Two-mode Dicke model of 20 qubits with a direct dipole coupling

N = 20 qubits with Pauli matrices X, Y, Z couple to two untruncated modes through q = a + a†, q′ = b + b† and y = ΣXᵢ/√N. In units of a's quantum,
H = a†a + 4b†b + ΣZᵢ + 0.25qy + 0.3q′y − 0.25y².
Enclose the ground energy E over all spin sectors, and ⟨q²⟩.

Bounds and percentage ranges are rounded outwards (lower ends down, upper ends up), and product states' energies are rounded up. Gaps and percentage errors come from the printed numbers.

With |A|² = A†A, a†a = |a − a†|²/4 + q²/4 − 1/2, so the commuting coordinates x = (q, q′, y) have the potential xᵀKx/4, with K = [1, 0, 0.5; 0, 4, 0.6; 0.5, 0.6, −1]. The qubits' splitting is Δ = 2. If their total spin were an oscillator (Holstein–Primakoff), the squared frequencies would be the eigenvalues of diag(1, 4, 2)(K + diag(0, 0, 2)), so z³ − 19z² + 46.62z − 21.12 = 0 and z ≈ 0.591, 2.21, 16.2. The unrounded roots estimate E as (Σ√z − 7)/2 − 20 ≈ −20.36038. A product state with ⟨X⟩ = 0, and each mode in its best Gaussian state, gives E ≤ −20.25000. Ritz's method on 19866 permutation-symmetric states about it gives E ≤ −20.35165, a gain of C ≈ 0.102.

From below, subtract |A|²/4 for one operator A on each mode and each qubit, as if the ground state were a Gaussian in x.
For a: A = (a − a†) + 0.952q − 0.009q′ + 0.215y. Its commutator leaves (0.952 − 1)/2 = −0.024.
For b: A = 2(b − b†) − 0.019q + 1.993q′ + 0.224y. Its commutator leaves (3.986 − 4)/2 = −0.007.
For a qubit: A = −icY + 1.442(X − y/√20) + (0.301q + 0.156q′ + 0.99y)/√20. Its own X has the weight 1.442 + (0.99 − 1.442)/20 = 1.4194, so c = 2/1.4194 ≈ 1.409046 makes the commutator supply Z. In the sum over the group, Σ(X − y/√N)² = N − y² and its cross terms cancel, so the group costs 20(c² + 1.442²)/4 ≤ 20.32388.
Let W's rows be the linear forms in x that end each A. What is left of K is
K + diag(0, 0, 1.442²) − WᵀW = [0.002734, −0.000521, 0.001586; −0.000521, 0.003534, 0.001063; 0.001586, 0.001063, 0.002863].
That is positive semidefinite, with the nonzero pivots 0.0027, 0.0034, 0.0014, so E ≥ −0.024 − 0.007 − 20.32388 = −20.35488.

With more digits, and with parts of W left out:
restriction | lower bound | gap/C | time
no x in the modes' A (adiabatic) | −22.790 | 24 | 10 ms
W diagonal | −21.065 | 7.0 | 10 ms
no q or q′ in the qubits' A | −20.415 | 0.62 | 10 ms
no y in the modes' A | −20.442 | 0.89 | 10 ms
no restriction | −20.35248 | 0.0081 | 20 ms
The oscillator estimate is too low by 7.7% to 8.6% of C.

Re-optimized squares give H + 0.05q² ≥ −20.2993 and H − 0.01q² ≥ −20.36392. Subtracting E ≤ −20.35165 and dividing shows 1.047 ≤ ⟨q²⟩ ≤ 1.227 in the ground state, where a's vacuum has 1.

With one thing changed, and C taken afresh in each row:
change | product state's ⟨X⟩ | its energy | oscillator estimate | E | gap/C
mode–qubit couplings × 0.25 | 0 | −20.25000 | −20.29667 | [−20.29269, −20.29254] | 0.0035
× 0.5 | 0 | −20.25000 | −20.30832 | [−20.30376, −20.30353] | 0.0043
× 0.75 | 0 | −20.25000 | −20.32883 | [−20.32312, −20.32271] | 0.0056
× 1.5 | 0 | −20.2500 | −20.4844 | [−20.4595, −20.4542] | 0.026
× 2 | 0.5 | −20.458 | unstable | [−20.841, −20.739] | 0.36
each N × 4 | 0 | −80.25000 | −80.36038 | [−80.35828, −80.35799] | 0.0027
each N × 20 | 0 | −400.250000 | −400.360381 | [−400.359954, −400.359890] | 5.8e-4